Particular solutions in a convex hexagon

The vertices are A(0, 0), B(4, 0), C(4, 4), D(2, 4), E(1, 3) and F(0, 1), anticlockwise. Enclose the lowest eigenvalues of the continuum −∇² with hard walls.

Bounds are rounded outwards (lower ones down, upper ones up), and the relative error ε is rounded up.

In polar coordinates about a corner, with θ = 0 on the next side and continuous across the polygon, write [ν] = J_ν(1.22r) sin νθ. If ν is a multiple of 180°/angle, this vanishes on both adjacent sides. The sum u of the terms below solves −∇²u = 1.22²u exactly, and is fitted to be small on the walls. Every fit starts from an accurate finite-element estimate of the level.

corner | angle | terms | r, θ at (2.5, 2) | value there
A | 90° | 1.09[2] − 0.14[4] | 3.202, 38.7° | 0.395
B | 90° | 1.97[2] + 1.7[4] | 2.500, 36.9° | 1.047
C | 90° | −1.21[2] | 2.500, 53.1° | −0.565
D | 135° | 1.85[4/3] + 1.11[8/3] | 2.062, 59.0° | 1.086
E | 161.57° | 0.15[1.114] − 1.5[2.228] − 0.44[3.342] | 1.803, 82.9° | 0.172
F | 153.43° | 0.09[1.173] + 2.09[2.346] − 1.4[3.519] | 2.693, 111.8° | −1.133

side | u at its midpoint, corner by corner | proved bound on its size along the side
AB | 0.101 − 0.016 − 0.716 + 0.635 = 0.004 | 0.025
BC | −0.144 + 0.084 + 0.501 − 0.417 = 0.024 | 0.026
CD | −0.2474 + 0.5879 + 0.3734 − 0.7034 = 0.0105 | 0.019
DE | 0.184 + 0.347 − 0.226 − 0.284 = 0.021 | 0.023
EF | 0.239 − 0.447 − 0.078 + 0.310 = 0.024 | 0.027
FA | −0.2771 + 0.3675 + 0.0885 − 0.1614 = 0.0175 | 0.020

On the disc of radius 1.5 about (2.5, 2), the angular mean of u is 1.002 J₀(1.22r), whose square integrates to 1.002²π×1.5²(J₀² + J₁²), with J₀ = 0.323 and J₁ = 0.582 at the rim. So ‖u‖ ≥ 1.77. Then ε = (wall maximum)√area/‖u‖ ≤ 0.027√13.5/1.77 ≤ 0.057, and Moler–Payne puts a level between 1.22²/(1 ± ε), in [1.40, 1.58]. It is λ₁, since finite elements prove λ₂ ≥ 3.30. Longer sums, with the wavenumber refitted, give:

terms | relative error ε | lower | upper | time
16 | 0.017 | 1.485 | 1.537 | 0.1 s
24 | 0.00070 | 1.5097 | 1.5119 | 0.2 s
32 | 4.9×10⁻⁵ | 1.51070 | 1.51086 | 0.3 s
40 | 9.1×10⁻⁶ | 1.510764 | 1.510792 | 0.4 s
48 | 1.6×10⁻⁶ | 1.5107753 | 1.5107803 | 0.5 s

With one corner left out and all 32 terms placed at the others, ε is 0.018 without E (ν = 1.114), 0.014 without D (ν = 4/3), 0.0097 without F (ν = 1.173), 9.3×10⁻⁵ without A (ν = 2), 6.8×10⁻⁵ without C (ν = 2) and 6.6×10⁻⁵ without B (ν = 2).

Higher levels are enclosed in the same way, and numbered by finite-element bounds on their neighbours.

level | the one before ≤ | the next ≥ | ε, 48 terms | enclosure
2 | 1.52 | 4.05 | 3.8×10⁻⁶ | 3.321050 to 3.321076
3 | 3.33 | 5.71 | 3.3×10⁻⁶ | 4.077292 to 4.077320
4 | 4.08 | 6.84 | 1.1×10⁻⁵ | 5.77512 to 5.77526